Three lower bounds compared for a quadratic-plus-quartic potential in four dimensions

(a) A particle in four dimensions has H = −∇² + V with V = 2r⁴ − r²/2 (ħ²/2m = 1). E₀ is its lowest energy. Bound E₀ by a solvable potential, by a factorization and by Temple's inequality.
(b) E₀ is its lowest energy with angular momentum ℓ = 1. The rest is as in (a).

Bounds are rounded outwards (lower ones down, upper ones up), and energy variances are rounded up. Gaps, percentages and ratios of misses come from the rounded numbers as printed.

(a) The ground state has no node, so work among radial states. Here ∇²ψ = ψ″ + 3ψ′/r, with weight r³.

The harmonic potential V₀ = 4r² has levels eₙ = 2(4n + 4). Since
  V − V₀ + 81/32 = 2r⁴ − 9r²/2 + 81/32 = 2(r² − 9/8)² ≥ 0
min–max gives E₀ ≥ 8 − 81/32 = 175/32.

For real W(r), integrating ‖ψ′ + Wψ‖² by parts gives H = A†A + U, with A = d/dr + W and U = V + div W − W², where div W = W′ + 3W/r (it is enough to treat ψ that vanish near r = 0). As A†A ≥ 0, E₀ ≥ inf U, and a number lies under U if the difference can be written with no negative term. With W = br² + a, U = (2 − b²)r⁴ − (2ab + 1/2)r² + 5br − a² + 3a/r, and inf U is largest near a = 0.701 and b = 1.38. For W = 11r²/8 + 7/10,
  div W = 55r/8 + 21/(10r) and W² = 121r⁴/64 + 77r²/40 + 49/100
  U = 7r⁴/64 − 97r²/40 + 55r/8 − 49/100 + 21/(10r)
  r(U − 61/10) = 7r⁵/64 − 97r³/40 + 55r²/8 − 659r/100 + 21/10 = (r − 4/5)²[(r − 2)²(7r/64 + 93/160) + (1/32)(r − 131/25)² + 5301/173750] + (121/22240)(r − 776/275)² ≥ 0
so E₀ ≥ 61/10 = 6.1.

Let E₁ be the next level in this sector. The harmonic potential V₀ = 25r²/4 has levels eₙ = (5/2)(4n + 4). Since
  V − V₀ + 23/4 = 2r⁴ − 27r²/4 + 23/4 = 2(r² − 27/16)² + 7/128 ≥ 0
min–max gives E₁ ≥ 20 − 23/4 = 57/4. If E₁ ≥ ρ, then (H − E₀)(H − ρ) ≥ 0, so a state of mean energy η < ρ and variance σ² gives Temple's bounds η − σ²/(ρ − η) ≤ E₀ ≤ η.

For ψ = (1 + r²)φ with φ = e^(−3r²/2), (H − 6)ψ = (2r⁶ − 15r⁴/2 + 17r²/2 − 2)φ. Averaging over the normalized φ², ⟨rⁿ⁺²⟩/⟨rⁿ⟩ = (n + 4)/6, so ⟨r²⟩ = 2/3, ⟨r⁴⟩ = 2/3, ⟨r⁶⟩ = 8/9, ⟨r⁸⟩ = 40/27, ⟨r¹⁰⟩ = 80/27 and ⟨r¹²⟩ = 560/81. Then
  ‖ψ‖² = ⟨r⁴ + 2r² + 1⟩ = 2/3 + 4/3 + 1 = 3
  (ψ, (H − 6)ψ) = ⟨2r⁸ − 11r⁶/2 + r⁴ + 13r²/2 − 2⟩ = 80/27 − 44/9 + 2/3 + 13/3 − 2 = 29/27
  ‖(H − 6)ψ‖² = ⟨4r¹² − 30r¹⁰ + 361r⁸/4 − 271r⁶/2 + 409r⁴/4 − 34r² + 4⟩ = 2240/81 − 800/9 + 3610/27 − 1084/9 + 409/6 − 68/3 + 4 = 247/162
so η = 6 + (29/27)/3 = 515/81 and σ² = (247/162)/3 − (29/81)² < 0.381. Thus E₀ ≥ 515/81 − 0.381/(57/4 − 515/81) > 6.309.

So 6.309 ≤ E₀ ≤ 6.359, a gap of 0.78% of the zero-point energy (6.37). Numerically (uncertified) E₀ ≈ 6.3412. On the same scale the lower bounds 5.468, 6.100 and 6.309 miss it by 14%, 3.8% and 0.51%, and the upper by 0.28%. Here Temple's inequality comes 0.2412/0.0322 ≈ 7.5 times closer than the factorization.

(b) Writing ψ = rYf(r), with Y a spherical harmonic, makes f a radial function in 6 dimensions, with ∇²f = f″ + 5f′/r and weight r⁵.

The harmonic potential V₀ = 49r²/9 has levels eₙ = (7/3)(4n + 6). Since
  V − V₀ + 9/2 = 2r⁴ − 107r²/18 + 9/2 = 2(r² − 3/2)² + r²/18 ≥ 0
min–max gives E₀ ≥ 14 − 9/2 = 19/2.

For real W(r), integrating ‖f′ + Wf‖² by parts gives H = A†A + U, with A = d/dr + W and U = V + div W − W², where div W = W′ + 5W/r (it is enough to treat f that vanish near r = 0). With W = br² + a, U = (2 − b²)r⁴ − (2ab + 1/2)r² + 7br − a² + 5a/r, and inf U is largest near a = 0.861 and b = 1.38. For W = 11r²/8 + 7/8,
  div W = 77r/8 + 35/(8r) and W² = 121r⁴/64 + 77r²/32 + 49/64
  U = 7r⁴/64 − 93r²/32 + 77r/8 − 49/64 + 35/(8r)
  r(U − 125/12) = 7r⁵/64 − 93r³/32 + 77r²/8 − 2147r/192 + 35/8 = (r − 1)²[(7/64)r(r − 2)² + (21/32)(r − 193/84)² + 2349/3584] + (25/192)(r − 7/5)² ≥ 0
so E₀ ≥ 125/12 > 10.416.

The harmonic potential V₀ = 25r²/4 has levels eₙ = (5/2)(4n + 6). Since
  V − V₀ + 23/4 = 2r⁴ − 27r²/4 + 23/4 = 2(r² − 27/16)² + 7/128 ≥ 0
min–max gives E₁ ≥ 25 − 23/4 = 77/4.

For f = φ = e^(−5r²/4), (H − 15)f = (2r⁴ − 27r²/4)φ. Averaging over the normalized φ², ⟨rⁿ⁺²⟩/⟨rⁿ⟩ = (n + 6)/5, so ⟨r²⟩ = 6/5, ⟨r⁴⟩ = 48/25, ⟨r⁶⟩ = 96/25 and ⟨r⁸⟩ = 1152/125. Then
  (f, (H − 15)f) = ⟨2r⁴ − 27r²/4⟩ = 96/25 − 81/10 = −213/50
  ‖(H − 15)f‖² = ⟨4r⁸ − 27r⁶ + 729r⁴/16⟩ = 4608/125 − 2592/25 + 2187/25 = 2583/125
so η = 15 − 213/50 = 537/50 and σ² = 2583/125 − (213/50)² = 6291/2500. Thus E₀ ≥ 537/50 − (6291/2500)/(77/4 − 537/50) = 88881/8510 > 10.444.

So 10.444 ≤ E₀ ≤ 10.740, a gap of 2.8% of the height above the bottom of the well (10.7). Numerically (uncertified) E₀ ≈ 10.6340. On the same scale the lower bounds 9.500, 10.416 and 10.444 miss it by 11%, 2.0% and 1.8%, and the upper by 0.99%. Here Temple's inequality comes 0.218/0.19 ≈ 1.1 times closer than the factorization.